Two electrons in an oblate quantum dot

Two electrons in a trap with frequencies 1, 1 and 2.5 have the relative Hamiltonian H = p² + ¼[x² + y² + 6.25z²] + λ/r on ℝ³, in oscillator units, with λ = 14. E₁ ≤ E₂ ≤ … are its triplet levels that are even in z, with angular momentum 1 about that axis.

Bounds, including ρ, are rounded outwards (lower ones down, upper ones up). Gaps come from the printed numbers.

At λ = 0, the levels 2.5(i + ½) + (j + 1), with i even and j = 1, 3, …, begin with 3.25 at (0, 1), 5.25 at (0, 3), 7.25 at (0, 5), 8.25 at (2, 1), 9.25 at (0, 7), 10.25 at (2, 3), 11.25 at (0, 9), 12.25 at (2, 5) and 13.25 at (0, 11). The tangent 14/r ≥ 21/3.22 − 7r²/3.22³ takes 0.83867 off each squared trap frequency, leaving modes 2.3262 and 0.4017. So E₁ ≥ 8.488 from 6.5217 + 0.5 × 2.3262 + 2 × 0.4017 and E₂ ≥ 9.291 from 6.5217 + 0.5 × 2.3262 + 4 × 0.4017.

Trial functions are rᵏ Y(l, m = 1) exp(−0.4r²), with θ the angle from the z axis and |l| ≤ k ≤ D. H sends rᵏ to [l(l + 1) − k(k + 1)]rᵏ⁻² + λrᵏ⁻¹ + (1.6k + 2.4)rᵏ + (−0.39 + 1.3125 cos²θ)rᵏ⁺², and between l = 1, 3 and 5, cos²θ has diagonal 1/5, 7/15, 19/39 and couplings √(8/175) and √(40/693).

Levels rise with λ, and if Eₙ₊₁ ≥ ρ, a state with mean η < ρ and variance σ² proves Eₙ ≥ η − σ²/(ρ − η). So start from E₉ ≥ 13.25, and raise λ while the Ritz value of E₈ (D = 28) stays under that.
λ | Ritz values just below η | η − σ²/(ρ − η) | from here on
2.5 | 9.37, 10.24, 11.23, 12.18 | 13.1319 − (2.6×10⁻⁶)/(13.25 − 13.1319) | E₈ ≥ 13.131
5 | 9.33, 10.40, 11.19, 12.16 | 13.0822 − (8.5×10⁻⁶)/(13.131 − 13.0822) | E₇ ≥ 13.082
7.25 | 8.39, 10.18, 11.27, 12.01 | 12.9708 − (7.0×10⁻⁷)/(13.082 − 12.9708) | E₆ ≥ 12.97
9.75 | 7.57, 9.32, 11.08, 12.18 | 12.8752 − (1.9×10⁻⁶)/(12.97 − 12.8752) | E₅ ≥ 12.875
11.5 | 8.19, 9.93, 11.68 | 12.7778 − (7.8×10⁻⁸)/(12.875 − 12.7778) | E₄ ≥ 12.777

At λ = 14, take ρ = 12.777. On the lowest three Ritz vectors, each negative eigenvalue μ of H − ρ against (H − ρ)² gives one of Lehmann's lower bounds ρ + 1/μ, from E₃ down. E₁'s gap is relative to its Coulomb shift 5.77.
D | functions | E₃ | E₂ | E₁ | σ² for E₁ | gap | time
4 | 6 | [9.38, 15.51] | ≤ 12.857 | ≤ 9.539 | 2.4 | – | 7 ms
6 | 12 | [9.65, 14.15] | [8.15, 11.47] | ≤ 9.150 | 0.88 | – | 10 ms
8 | 20 | [10.60, 13.28] | [8.98, 10.98] | ≤ 9.049 | 0.24 | – | 10 ms
12 | 42 | [10.79, 12.59] | [9.02, 10.77] | [7.94, 9.03] | 0.0078 | 19% | 20 ms
16 | 72 | [12.30, 12.51] | [10.7559, 10.7582] | [9.024579, 9.024615] | 0.00013 | 0.00062% | 40 ms
24 | 156 | [12.502898, 12.502989] | [10.75791865, 10.75791909] | [9.024608819, 9.024608823] | 1.3×10⁻⁸ | 6.9×10⁻⁸% | 0.11 s
For E₁ alone, ρ = 9.291 would have served too. E₁'s trial state has weights 0.7045, 0.2320, 0.0530, 0.0091, 0.0013, 0.0001 in l = 1, 3, 5, 7, 9, 11, and under 0.0001 in each other l.